Bounds on ground-state correlations in the pair-hopping model on the ladder with unequal legs at n = 1/4

Spin-½ electrons move on an infinite one-dimensional lattice with sites A and B in each cell. Each cell's bonds, with the far end's cell offset in brackets, are of three types:
  α (one leg): A–A(1), with t = 1, W = 2
  β (the other leg): B–B(1), with t = 0.7, W = 0.98
  γ (rungs): A–B, with t = 1, W = 2
Each site has three bonds.

  H = Σ_bonds [−t T_ij − W P_ij] + Σ_sites U d_i,

with T_ij = Σ_σ (c†_iσ c_jσ + h.c.), n_i = n_i↑ + n_i↓, d_i = n_i↑ n_i↓ and P_ij = c†_i↑ c†_i↓ c_j↓ c_j↑ + h.c. Here U = 4. There are n = 1/4 electrons per site, or 1/2 per cell, and e is the ground-state energy per site. What can be proved about ⟨d(A0)⟩ and ⟨n(B0)⟩ and about other local means, in any ground state averaged over the translations and point symmetries of H? Sites are named by position, so B1 is site B of cell 1.

Bounds and proved ranges are rounded outwards (lower ends down, upper ends up). Percentages and ratios come from the printed numbers.

Averaging also over spin rotations changes none of the means bounded here. The state's expectation values (moments) have the given density, and obey four more kinds of constraint. Minimizing and maximizing a mean over all symmetric moments that do so is a semidefinite program, whose dual certifies the range.

Positivity: ⟨O†O⟩ ≥ 0 for every O on one bond, and for all linear combinations of the following. Operators are taken from windows: those of radius 0 and 1, counted in bonds, around the sites A0 B0 A1 B1 A2 hold 5 and 9 sites. The largest supplies c_i; b_i. That of radius 0 supplies S_i; {n_i, n_i²}; c_i c_i; c†_i c_j; c_i c_j; ñ_i c_j; S_i c_j; c†_i c_j c_j; S_i S_j. Here a pair i, j is a bond; ñ_i = n_i − 1; b_iσ = (2n_i,−σ − 1)c_iσ; S is the spin. Adjoints and all spin components are included. Positivity is also imposed for all O on the sites A0 B0 A1 B1. These involve 806 moments and give e ≥ −0.6928.

Energy: a ground state lies below every trial state. Uncorrelated sites, filled at random so as to minimize just the on-site terms, have energy 0. A Hartree–Fock state with no appreciable local spins and about equal densities on equivalent sites gives e ≤ −0.6512. Matrix-product states of bond dimension 16, 40 and 100 give e ≤ −0.6509, −0.6535 and −0.6539. So the moments' energy is held below −0.6539.

Stationarity: ⟨[H, O]⟩ = 0 for every number-conserving O. A search among O of low degree gave eight independent equations with no new moments, raising the bound to −0.6926. An example follows. We write X_ij = Σ_σ (c†_iσ c_jσ + h.c.) n_i,−σ and R_kij = c†_k↑ c†_k↓ (c_i↓ c_j↑ + c_j↓ c_i↑) + h.c.
O = Σ_σ c†_iσ c_jσ − h.c., with i = B0, j = A0, gives after merging equivalent terms
  −2⟨n(A0)⟩ + 2⟨n(B0)⟩ − 6⟨X(A0,B0)⟩ + 6⟨X(B0,A0)⟩ + 0.6⟨T(A0,B1)⟩ + 4⟨R(A1,A0,B0)⟩ − 1.96⟨R(B1,A0,B0)⟩ = 0.
From the best trial state's unrounded means these terms are about −0.63, 0.37, −0.53, 0.33, 0.26, 0.29 and −0.09, which cancel to two decimals. Without stationarity, the moments found at the lowest and highest ⟨d(A0)⟩ make it 0.28 and −0.33.

Stability: the state is a ground state of H − μN for some chemical potential μ, so ⟨O†[H − μN, O]⟩ ≥ 0. This is imposed for linear combinations of one-site operators from the window of radius 0. Since μ is unknown, they have to conserve N. For Hermitian O it is the sum rule ⟨[O, [H, O]]⟩ ≥ 0:
  O = n(A0) gives ⟨T(A0,B0)⟩ + 8⟨P(A0,B0)⟩ + 2⟨T(A0,A1)⟩ + 16⟨P(A0,A1)⟩ ≥ 0;
  O = d(A0) gives 2⟨P(A0,B0)⟩ + ⟨X(A0,B0)⟩ + 4⟨P(A0,A1)⟩ + 2⟨X(A0,A1)⟩ ≥ 0;
  O = Sᶻ(A0) gives 0.25⟨T(A0,B0)⟩ + 0.5⟨T(A0,A1)⟩ ≥ 0.

The table has the proved ranges as constraints are added, and then as some are weakened again.
constraints | ⟨d(A0)⟩ | ⟨n(B0)⟩ | seconds
single bonds and energy | 0.000 to 0.168 | 0.0362 to 0.3347 | 0.1
positivity and energy | 0.004 to 0.094 | 0.0761 to 0.3028 | 5
+ stationarity | 0.010 to 0.069 | 0.1597 to 0.2014 | 5
+ stability | 0.010 to 0.069 | 0.1597 to 0.2014 | 5
no energy ceiling | 0.000 to 0.205 | 0.0534 to 0.4328 | 5
no energy ceiling and no stability | 0.000 to 0.222 | 0.0391 to 0.4601 | 5
For ⟨d(A0)⟩, stationarity narrows the range by 34%. With no ceiling it is 3.5 times as wide, and there stability cuts 7.7% of the range. For ⟨n(B0)⟩, stationarity narrows the range by 82%. With no ceiling it is 9.1 times as wide, and there stability cuts 10% of the range.

With all constraints, the proved ranges are these, beside uncertified values.
mean | bonds apart | proved range | best trial state | mean field
⟨n(B0)⟩ | 0 | 0.1597 to 0.2014 | 0.1839 | 0.1869
⟨n(A0)⟩ | 0 | 0.298 to 0.341 | 0.316 | 0.313
⟨d(A0)⟩ | 0 | 0.010 to 0.069 | 0.032 | 0.025
⟨d(B0)⟩ | 0 | 0.003 to 0.029 | 0.012 | 0.009
⟨T(A0,B0)⟩ | 1 | 0.374 to 0.486 | 0.480 | 0.484
⟨T(A0,A1)⟩ | 1 | 0.529 to 0.642 | 0.567 | 0.565
⟨T(B0,B1)⟩ | 1 | 0.262 to 0.384 | 0.328 | 0.335
⟨S(B0)·S(B1)⟩ | 1 | −0.047 to 0.006 | −0.011 | −0.011
⟨S(A0)·S(A1)⟩ | 1 | −0.062 to −0.007 | −0.031 | −0.030
⟨S(A0)·S(B0)⟩ | 1 | −0.043 to −0.004 | −0.023 | −0.022
⟨n(A0) n(B0)⟩ | 1 | 0.008 to 0.066 | 0.031 | 0.029
⟨n(A0) n(A1)⟩ | 1 | 0.018 to 0.113 | 0.059 | 0.058
⟨n(B0) n(B1)⟩ | 1 | 0.000 to 0.070 | 0.021 | 0.021
⟨P(B0,B1)⟩ | 1 | 0.001 to 0.057 | 0.021 | 0.014
⟨P(A0,A1)⟩ | 1 | 0.015 to 0.138 | 0.054 | 0.040
⟨P(A0,B0)⟩ | 1 | 0.011 to 0.087 | 0.039 | 0.029

The sign of the spin correlation is antiferromagnetic for ⟨S(A0)·S(A1)⟩ and ⟨S(A0)·S(B0)⟩, and left open for ⟨S(B0)·S(B1)⟩. The ranges prove, for instance, ⟨n(A0)⟩ > ⟨n(B0)⟩, ⟨T(A0,A1)⟩ > ⟨T(A0,B0)⟩ and ⟨T(A0,A1)⟩ > ⟨T(B0,B1)⟩. They exclude none of the mean-field values. The energy itself is known to 5.9% of the 0.6539 gained over the uncorrelated sites: −0.6926 ≤ e ≤ −0.6539.